20 + 4 unequal charges on the sphere S² with the Coulomb repulsion 1/r

24 classical particles lie on the unit sphere in ℝ³: 20 of kind A with charge q = 1 and 4 of kind B with charge q = 2. A pair at chord distance r has the energy qq′ times 1/r. Enclose the lowest total energy E₀.

Bounds are rounded outwards (lower ones down, upper ones up). Unless stated otherwise, gaps come from the printed bounds.

With t = x·y = 1 − r²/2, two unit charges have f(t) = 1/(2 − 2t)^(1/2). The zonal polynomials of S² are P₁ = t, P₂ = (3t² − 1)/2, P₃ = (5t³ − 3t)/2, P₄ = (35t⁴ − 30t² + 3)/8, … By the addition theorem, Σ_ij z_i z_j P_k(t_ij) ≥ 0 for any weights z.

First take z = q. Then any h = Σ c_k P_k ≤ f with c₁, c₂, … ≥ 0 gives E₀ ≥ [784c₀ − 36h(1)]/2, as Σq = 28 and Σq² = 36. That is the Delsarte–Yudin problem for M = 196/9 ≈ 21.778 equal particles. If their low multipoles vanished, a particle's partners would have Σ t^j = M⟨t^j⟩ − 1, with the uniform average ⟨t^j⟩, that is −1, 6.2593, −1, 3.3556, −1, 2.1111, … The best h of degree m touches f at the nodes t of their Gauss or Radau rule, with weights w, and proves 18 Σ w f. The table skips some m, and uses the unrounded t and w.
m | t (w) | f(t) | lower bound
1 | −0.048 (20.78) | 0.6907 | 258.3
2 | −1 (5.15), 0.266 (15.62) | 0.5000, 0.8253 | 278.4
3 | −0.603 (10.23), 0.491 (10.54) | 0.5585, 0.9907 | 290.89
4 | −1 (2.24), −0.340 (10.4), 0.588 (8.13) | 0.5000, 0.6108, 1.102 | 295.81
5 | −0.796 (5.47), −0.090 (8.92), 0.652 (6.39) | 0.5276, 0.6771, 1.199 | 298.48
7 | −0.916 (2.4), −0.537 (5.74), 0.079 (7.18), 0.683 (5.45) | 0.5108, 0.5703, 0.7366, 1.255 | 299.43

A single h touches f at the same t for all pairs, whatever their charges. Instead give pairs of the kinds a and b their own h_ab = c_ab + Σ G_k[a, b] P_k ≤ f. If the matrices G_k are positive semidefinite, each multipole term T_k = ½ Σ_ij q_i q_j G_k[a_i, a_j] P_k(t_ij) is nonnegative, and E is a constant plus Σ_pairs qq′(f − h_ab) + Σ T_k. A certificate of degree 4, checked in interval arithmetic, is
h_AA = 0.8499 + 0.596 P₁ + 0.371 P₂ + 0.204 P₃ + 0.079 P₄
h_AB = 0.8439 + 0.565 P₁ + 0.33 P₂ + 0.162 P₃ + 0.053 P₄
h_BB = 0.8353 + 0.536 P₁ + 0.294 P₂ + 0.13 P₃ + 0.036 P₄
The G_k pass an exact positivity test, with determinants 0.00023, 0.00017, 0.00028, 3.5×10⁻⁵. The constant is qq′c_ab for each pair, less ½q² Σ_k G_k[a, a] for each particle:
E₀ ≥ 190 × 0.8499 + 160 × 0.8439 + 24 × 0.8353 − 10 × 1.25 − 8 × 0.996 = 296.0842.

Semidefinite programs give the best certificates. The middle columns are the dual optimum's nearest shell with at least 0.05 partners, as t (partners), and are uncertified.
degree | A around A | A around B | B around B | lower bound | seconds
1 | −0.027 (19) | −0.065 (20) | −0.105 (3) | 258.3 | 0.07
2 | 0.295 (14.61) | 0.242 (14.16) | 0.184 (2.76) | 278.5 | 0.1
4 | 0.629 (7.61) | 0.549 (7.22) | 0.461 (1.75) | 296.21 | 0.2
6 | 0.734 (4.73) | 0.621 (6.23) | 0.488 (0.95) | 300.096 | 0.3
8 | 0.744 (4.08) | 0.647 (6.52) | −0.091 (1.92) | 300.518 | 0.3
13 | 0.745 (4.03) | 0.648 (6.45) | −0.055 (1.68) | 300.546 | 0.6
22 | 0.745 (4.03) | 0.649 (6.43) | −0.065 (1.69) | 300.548 | 1.2

The best of 800 numerical descents (point group C2) has its nearest pairs in these ranges (up to four in a row).
pairs | t (partners) | energy of all such pairs
A around A | 0.78 to 0.69 (4.1), 0.62 to 0.46 (0.8), 0.36 to 0.07 (5.4), −0.05 to −0.06 (0.4) | 159.4973
A around B | 0.68 to 0.63 (4.5), 0.23 (0.5), 0.17 to −0.004 (5), −0.24 to −0.33 (2.5) | 121.1845
B around B | 0.54 (1.5), −0.07 (1), −0.86 (0.5) | 20.0353
So 300.548 ≤ E₀ ≤ 300.718. Relative to the correlation energy (the 73.28 saved over random positions), the gap is 1.8% with a single h of degree 7, and with matrices 58% at degree 1, 30% at 2, 6.2% at 4, 0.85% at 6, 0.27% at 8, 0.23% at 13 and 0.23% at 22.

From unrounded values, the last gap comes from f − h on AA pairs (36%), T₈ (13%), f − h on BB pairs (10%), T₉ (7%) and other terms, each no larger (34% in all). In the degree-22 certificate, the top eigenvectors of G₁, G₂, …, times the charges, weight a B 1.84, 1.68, 1.48, 1.22, 0.9, 0.48, −0.14 times as much as an A, against the charge ratio 2.